Grand potential of free fermions on a two-dimensional net with coordination 3, 4 and 5 at T = 1/2

The infinite net has sites A, B, C and D in each cell (r₁,r₂). The bonds are A–B, A–B(−1,0), A–C, A–C(0,−1), A–D(−1,−1), B–C, B–D, C–D and their translates, where a bare letter means cell 0. Spinless fermions hop with the one-particle matrix h, whose elements are −1 on every bond, with site energies −1 measured from the chemical potential. With Boltzmann's constant 1, bound W = −1/2 − T ln 2 − Ω, where Ω is the grand potential per site.

Bounds are rounded outwards (lower ones down, upper ones up), and the gaps between them come from the printed numbers. The factor by which the site weights grow is rounded up to a multiple of 1/2.

Over h's eigenvalues ε, Ω = ⟨ε⟩/2 − T⟨ln 2cosh(ε/2T)⟩. So W is the mean of g(x) = (1/2) ln cosh(√x) over the spectrum of x = h². As a sum of T ln(1 + x/ν²) over Matsubara frequencies ν, g has derivatives of alternating sign. The absolute entries of h map the site weights (5, 4, 4, 3) to (24, 21, 21, 16), at most 11/2 times as much, so x ≤ 121/4.

Summing the squares in a row of hᵏ gives the diagonal of h²ᵏ.
At A, h²: 6×1² = 6; h⁴: 6² + 2×3² + 4×2² + 10×1² = 80; h⁶: 18² + 2×15² + 2×11² + 10² + 8² + 10×5² + 2×2² + 12×1² = 1450; h⁸: 80² + 2×61² + 2×44² + 40² + 38² + 4×28² + 4×27² + 2×26² + 2×12² + 2×9² + 6×7² + 4×6² + 2×3² + 9×2² + 12×1² = 29116.
At B and C, h²: 5×1² = 5; h⁴: 5² + 4² + 2×3² + 2² + 9×1² = 72; h⁶: 17² + 16² + 15² + 13² + 11² + 4×5² + 4×4² + 3² + 4×2² + 13×1² = 1262; h⁸: 72² + 66² + 61² + 51² + 44² + 4×27² + 2×23² + 22² + 21² + 17² + 2×13² + 12² + 11² + 9² + 2×8² + 6×7² + 4×6² + 2×3² + 3×2² + 14×1² = 24280.
At D, h²: 4×1² = 4; h⁴: 4² + 2×3² + 2×2² + 6×1² = 48; h⁶: 2×13² + 12² + 10² + 8² + 2×5² + 4×4² + 6×2² + 8×1² = 792; h⁸: 2×51² + 48² + 40² + 38² + 2×26² + 2×22² + 2×21² + 2×12² + 2×11² + 2×10² + 4×8² + 4×6² + 2×3² + 7×2² + 12×1² = 14940.

For k = 0, 1, …, the moments mₖ = ⟨xᵏ⟩ begin 1, 5, 68, 2383/2, 23154, 478060, 20581801/2, 228296997. The means of (121/4 − x)xᵏ begin 101/4, 333/4, 1731/2, 103111/8, 444697/2, 8340829/2.

A Gauss, Radau or Lobatto rule replaces the spectrum by a few weighted nodes with the same moments up to order K, fixing none, one or both ends of x's range as nodes. The others are the roots of a polynomial that is orthogonal under the weight which vanishes at those ends. The rule integrates a Hermite interpolant of g, whose remainder has one sign, so rules with a node at 0 give lower bounds and the others upper bounds.
K = 1: Lobatto gives (101/121) g(0) + (20/121) g(121/4), so W ≥ 0.397.
   Gauss gives g(5), so W ≤ 0.778.
K = 2: Radau gives (43/68) g(0) + (25/68) g(68/5), so W ≥ 0.550.
   Radau gives 0.9368 g(333/101) + 0.06318 g(121/4) ≈ 0.538 + 0.152, so W ≤ 0.690.
K = 3: Lobatto gives 0.5700 g(0) + 0.40333 g(1154/111) + 0.02667 g(121/4) ≈ 0 + 0.5108 + 0.0641, so W ≥ 0.574.
   Gauss, from the roots of 86x² − 1703x + 2667, gives 0.79934 g(1.7145) + 0.20066 g(18.088) ≈ 0.2744 + 0.3572, so W ≤ 0.632.
K = 4: Radau, from the roots of 762x² − 19856x + 88457, gives 0.4634 g(0) + 0.4042 g(5.703) + 0.1324 g(20.35) ≈ 0 + 0.344 + 0.253, so W ≥ 0.597.
   Radau, from the roots of 477546x² − 8108519x + 10365075, gives 0.75759 g(1.392) + 0.23105 g(15.59) + 0.011361 g(121/4) ≈ 0.219 + 0.376 + 0.027, so W ≤ 0.622.
K = 5: Lobatto, from the roots of x² − 22.708x + 81.256, gives 0.41774 g(0) + 0.41279 g(4.451) + 0.16374 g(18.26) + 0.0057333 g(121/4) ≈ 0 + 0.295 + 0.293 + 0.014, so W ≥ 0.602.
   Gauss, from the roots of 573902x³ − 19438514x² + 155413696x − 139053761, gives 0.68868 g(1.021) + 0.22727 g(10.72) + 0.084052 g(22.13) ≈ 0.1521 + 0.2935 + 0.1686, so W ≤ 0.615.

Gaps are relative to the last row's midpoint, W ≈ 0.608, and some odd K are skipped.
K | W ≥ | W ≤ | gap/W
6 | 0.6068 | 0.6124 | 0.92%
7 | 0.6074 | 0.6100 | 0.43%
8 | 0.6079 | 0.6093 | 0.23%
10 | 0.60818 | 0.60844 | 0.043%
12 | 0.608257 | 0.608320 | 0.010%
14 | 0.608269 | 0.608284 | 0.0025%
16 | 0.6082732 | 0.6082769 | 0.00061%
18 | 0.60827427 | 0.60827528 | 0.00017%
19 | 0.60827436 | 0.60827479 | 7.1×10⁻⁵%
These rules and 20 exact moments took 0.2 s. The high-temperature series begins 5/4 − 17/6 + 2383/180 − 65603/840 ≈ −66.44, with growing terms. Over a range of T, K = 8 gives:
T | W ≥ | W ≤
2 | 0.277770 | 0.277771
1 | 0.447325 | 0.447338
1/2 | 0.6079 | 0.6093
1/4 | 0.718 | 0.731
1/8 | 0.777 | 0.810

Now reverse the hopping's sign on the bond A–B and its translates.
At A, h²: 6×1² = 6; h⁴: 6² + 3×2² + 12×1² = 60; h⁶: 14² + 2×11² + 10² + 2×7² + 2×5² + 6×3² + 14×1² = 754.
At B, h²: 5×1² = 5; h⁴: 5² + 3² + 2×2² + 10×1² = 52; h⁶: 13² + 2×11² + 10² + 7² + 5² + 3×3² + 4×2² + 14×1² = 642.
At C, h²: 5×1² = 5; h⁴: 5² + 3² + 2×2² + 10×1² = 52; h⁶: 13² + 2×11² + 10² + 7² + 4² + 4×3² + 6×2² + 14×1² = 650.
At D, h²: 4×1² = 4; h⁴: 4² + 2×3² + 2² + 6×1² = 44; h⁶: 12² + 2×11² + 10² + 5² + 4² + 3² + 4×2² + 8×1² = 560.
The moments become 1, 5, 52, 1303/2, 8866, 126070, …, first differing at m₂. With the same K for both models, it takes K = 4 to prove that this lowers Ω, by W ≥ 0.642 against the old bound, W ≤ 0.622.